Beyond T2 with three-electron density matrices: ammonia oxide (H₃NO), (6e, 6o)

The model geometry is C3v, with these bond lengths in Å: N–O 1.31; each N–H 1.05. Angle: H1–N–H2 103°. H is the Coulomb Hamiltonian of 6 electrons in the 6 natural orbitals of a ¹A′ CASSCF/cc-pVDZ solution, with 6 inner orbitals (5 a′, 1 a″) kept full. This finite model is defined by its integrals in double precision, and its lower bounds say nothing about the continuum.

Orbitals (Cs labels; main atomic weights):
1 (a′): σ(N–H); H 1s 37%, N 2s 32%, N 2p 29%
2 (a′): σ(N–H1); N 2p 60%, H1 1s 26%
3 (a″): σ(N–H2, N–H3); N 2p 60%, H2/H3 1s 39%
4 (a′): σ*(N–H1); H1 1s 38%, N 2p 33%
5 (a″): σ*(N–H2, N–H3); H2/H3 1s 57%, N 2p 33%
6 (a′): σ*(N–H); H 1s 55%, N 2s 24%

The determinant Φ with occupations |222000⟩ lies at −130.9455 hartree. E is H's lowest singlet eigenvalue, in millihartree (mEh) from there, and −E will be called the correlation energy. How much of the gap that the two-electron conditions leave do the four three-electron conditions close, and which of them matter?

Energy bounds are rounded outwards (lower ones down, upper ones up). The gaps and percentages that follow come from the printed numbers.

⟨H⟩ is linear in the one- and two-electron density matrices (the moments), so its minimum under conditions that every state obeys is a lower bound, here certified in interval arithmetic. The minimizing moments are called the optimum. With annihilators a, occupations n = a†a and their total N, ⟨B†B⟩ ≥ 0 for any linear combination B of monomials aa (D), a†a† (Q) or a†a (G). For aaa (T1) or a†aa (T2), the three-electron terms cancel in ⟨B†B + BB†⟩ ≥ 0. The moments are spin-invariant, and obey the sum rules ⟨X(N − 6)⟩ = ⟨XS_z⟩ = 0 for X = 1 or a†a.

Full CI (95 ¹A′ functions) gives a state Ψ with the leading weights |222000⟩ 0.966, |112101⟩ 0.0057, |121011⟩ 0.0057, |202200⟩ 0.0053, |220020⟩ 0.0053, |211110⟩ 0.0050. Ψ proves E ≤ −77.7459 and is numerically exact, so a lower bound's gap to that is its own slack. With two-electron moments alone:
conditions | E ≥ | gap | gap over −E | seconds
DQG | −81.97 | 4.2241 | 5.4% | 0.05
DQG+T1 | −78.780 | 1.0341 | 1.3% | 0.1
DQG+T1+T2 | −77.9013 | 0.1554 | 0.20% | 0.7

T1 and T2 each ask only that a sum of two squares be positive. With three-electron moments as further unknowns, each square can be held positive alone: ⟨B†B⟩ ≥ 0 for B of type aaa (D3) and a†a†a† (Q3), which add up to T1, and a†aa (E3) and a†a†a (F3), which add up to T2. The sum rules, now also with X = a†a†aa, tie the 20 electron triples to the 15 pairs. The unknowns grow from 204 to 1,579, and the new conditions are matrices of these sizes, by spatial symmetry.
operators | a′ | a″
D3, Q3, spin 1/2 | 36 | 34
D3, Q3, spin 3/2 | 8 | 12
E3, F3, spin 1/2 | 112 | 104
E3, F3, spin 3/2 | 44 | 46

Each line below adds some of them to DQG+T1+T2. An eigenvalue is the least value of a condition's mean square over B with coefficients of norm 1, and the last column has those below −10⁻⁵ of the conditions left out, at the optimum found. That optimum is uncertified. Its three-electron moments do not enter ⟨H⟩ and need not be unique, so one violated inequality can sometimes be mended at no cost, even where the whole condition cannot.
added | E ≥ | gap over −E | share of the DQG+T1+T2 gap closed | seconds | eigenvalues
D3 and Q3 | −77.9013 | 0.20% | 0% | 3.6 | E3 −0.00078, F3 −0.00081
E3 | −77.7562 | 0.013% | 93% | 5.9 | Q3 −0.00004, F3 −0.00007
F3 | −77.7578 | 0.015% | 92% | 16 | D3 −0.00004, E3 −0.00006
E3 and F3 | −77.7475 | 0.0021% | 99% | 8.1 | –
all four | −77.7475 | 0.0021% | 99% | 25 | –

With D3 and Q3, the optimum violates F3, for example on orbitals 1 [σ(N–H)], 2 [σ(N–H1)], 3 [σ(N–H2, N–H3)], 4 [σ*(N–H1)], 5 [σ*(N–H2, N–H3)] and 6 [σ*(N–H)]. Take B₁ = a†₃↑a†₆↑a₃↓, B₂ = a†₂↑a†₆↑a₂↓, B₃ = a†₁↑a†₃↑a₅↓ and B₄ = a†₁↑a†₂↑a₄↓.
rounded mean of | Ψ | optimum
B₁†B₁ = (1−n₃↑)n₃↓(1−n₆↑) = n₃↓ − n₃↑n₃↓ − n₃↓n₆↑ + n₃↑n₃↓n₆↑ | 0.004672 | 0.004725
B₂†B₂ = (1−n₂↑)n₂↓(1−n₆↑) | 0.004672 | 0.004725
B₃†B₃ = (1−n₁↑)(1−n₃↑)n₅↓ | 0.000125 | 0.000044
B₄†B₄ = (1−n₁↑)(1−n₂↑)n₄↓ | 0.000125 | 0.000044
B₁†B₂ = (1−n₆↑)a†₂↑a†₃↓a₃↑a₂↓ | −0.001767 | −0.001847
B₁†B₃ = −(1−n₃↑)a†₁↑a†₃↓a₆↑a₅↓ | −0.000667 | −0.000412
B₁†B₄ = a†₃↓a₆↑a₃↑a†₁↑a†₂↑a₄↓ = −a†₁↑a†₂↑a†₃↓a₆↑a₄↓a₃↑ | −0.000051 | 0.000026
B₂†B₃ = a†₂↓a₆↑a₂↑a†₁↑a†₃↑a₅↓ = a†₁↑a†₂↓a†₃↑a₆↑a₅↓a₂↑ | 0.000051 | −0.000026
B₂†B₄ = −(1−n₂↑)a†₁↑a†₂↓a₆↑a₄↓ | 0.000667 | 0.000412
B₃†B₄ = −(1−n₁↑)a†₂↑a†₅↓a₄↓a₃↑ | −0.000034 | 0.000021
For B = B₁ + B₂ + 5B₃ − 5B₄, the last column gives ⟨B†B⟩ = 0.004725 + 0.004725 + 25×0.000044 + 25×0.000044 − 2×0.001847 − 10×0.000412 − 10×0.000026 − 10×0.000026 − 10×0.000412 − 50×0.000021 = −0.001854, against 0.001440 in Ψ. T2 lets this pass, because the optimum's ⟨BB†⟩ is about 48, which makes up for it. Imposing this 4×4 block alone gains next to nothing.

The optima can be compared with Ψ. In this selection, n with no arrow counts both spins, and S is an orbital's spin.
rounded mean of | Ψ | all four | DQG+T1+T2 | DQG
n₁ | 1.981 | 1.981 | 1.981 | 1.979
n₂, n₃ | 1.975 | 1.975 | 1.974 | 1.973
n₄, n₅ | 0.024 | 0.024 | 0.024 | 0.027
n₆ | 0.022 | 0.022 | 0.022 | 0.022
a†₄↑a†₄↓a₂↓a₂↑ | −0.073 | −0.073 | −0.074 | −0.078
a†₆↑a†₆↓a₁↓a₁↑ | −0.052 | −0.052 | −0.052 | −0.057
a†₆↑a†₆↓a₂↓a₂↑ | −0.028 | −0.028 | −0.028 | −0.022
S₂·S₄ | −0.005 | −0.005 | −0.005 | −0.004
S₁·S₆ | −0.004 | −0.004 | −0.004 | −0.003

So −77.7475 ≤ E ≤ −77.7459. The three-electron conditions divide the gap by about 0.1554/0.0016 = 97, for 36 times the run time.